Relaxation rate of a birth–death process with stimulated and spontaneous emission

A count n = 0, 1, 2, … rises by one at rate b(n) = 4(n + 1) (stimulated and spontaneous emission) and falls by one at rate d(n) = 0.1n(n − 1)(n − 2) + 6 min(n, 5) (three-body loss + service). Bound the generator's gap Δ, with no cut-off on n.

Bounds are rounded outwards (lower ones down, upper ones up), and the constant B in Hardy's inequality is rounded up. Percentages come from the printed bounds.

For any observable f, the differences f(n+1) − f(n) decay under a tridiagonal matrix whose row n is −d(n), a(n) = b(n) + d(n+1), −b(n+1). Constants drop out, so its lowest level is Δ. A positive trial vector with successive ratios v(n) gives Chen's Barta-type bound Δ ≥ inf κ(n), κ = a(n) − d(n)/v(n−1) − b(n+1)v(n).
With v = 1, κ = 0.3n² − 0.3n − 4 for n ≥ 5, and runs 2, 2, 2.6, 3.8, 5.6, 2, …. Its least value is at n = 0, so Δ ≥ 2.

From π(n+1)/π(n) = b(n)/d(n+1), the equilibrium π runs 0.3598, 0.2398, 0.1599, 0.1032, 0.0625, 0.0347, 0.0198, 0.0109, 0.0055, 0.0025, …, with median 1. Hardy's inequality gives Δ ≥ 1/(4B), where B is the largest product of a tail's probability and the resistance Σ1/(πb) between it and the median. From the unrounded π, the largest on each side are 1/b(0) = 1/4 for n = 0 and 0.241 × 1.04 for n ≥ 3. So Δ ≥ 1/(4 × 0.251) ≥ 0.996.

To force κ ≥ x, take p(n) = b(n+1)v(n) from the pivots p(n) = a(n) − x − b(n)d(n)/p(n−1):
n | b | d | a | p at x = 3.03, rounded down | at 3.05, up
0 | 4 | 0 | 10 | 6.97 | 6.95
1 | 8 | 6 | 20 | 10.08 | 10.05
2 | 12 | 12 | 30.6 | 13.28 | 13.23
3 | 16 | 18.6 | 42.4 | 16.96 | 16.86
4 | 20 | 26.4 | 56 | 21.83 | 21.64
5 | 24 | 36 | 66 | 23.39 | 23.03
6 | 28 | 42 | 79 | 25.69 | 24.89
7 | 32 | 51 | 95.6 | 29.04 | 26.99
8 | 36 | 63.6 | 116.4 | 34.52 | 28.52
9 | 40 | 80.4 | 142 | 45.8 | 26.19
10 | 44 | 102 | 173 | – | −1.413
As p(9) ≥ b(10), continue with v = 1. Then κ(10 + j) − 3.03 ≥ 0.3j² + 5.7j + 19.97 ≥ 0, so Δ ≥ 3.03. The pivot −1.413 shows that a finite block has a level at or below 3.05, so Δ ≤ 3.05.

The same two tests, with x optimized:
pivots kept | tail v | Δ ≥ | Δ ≤ | width over the best upper bound | seconds
2 | 1 | 1.99 | 6.46 | 147% | 0.04
4 | 21/20 | 2.31 | 4.13 | 60% | 0.03
6 | 1 | 2.81 | 3.41 | 20% | 0.03
9 | 1 | 3.016 | 3.079 | 2.1% | 0.03
11 | 1 | 3.0393 | 3.0452 | 0.19% | 0.03
13 | 1 | 3.04114 | 3.04147 | 0.011% | 0.04
15 | 1 | 3.04122 | 3.04124 | <0.001% | 0.04

So 3.04122 ≤ Δ ≤ 3.04124, a width of under 0.001% of the upper bound. Hardy reaches 33% of that bound, and v = 1 reaches 66%. The test function n has ⟨b⟩/Var n ≈ 10.3/3.17, about 1.07 times that bound (uncertified).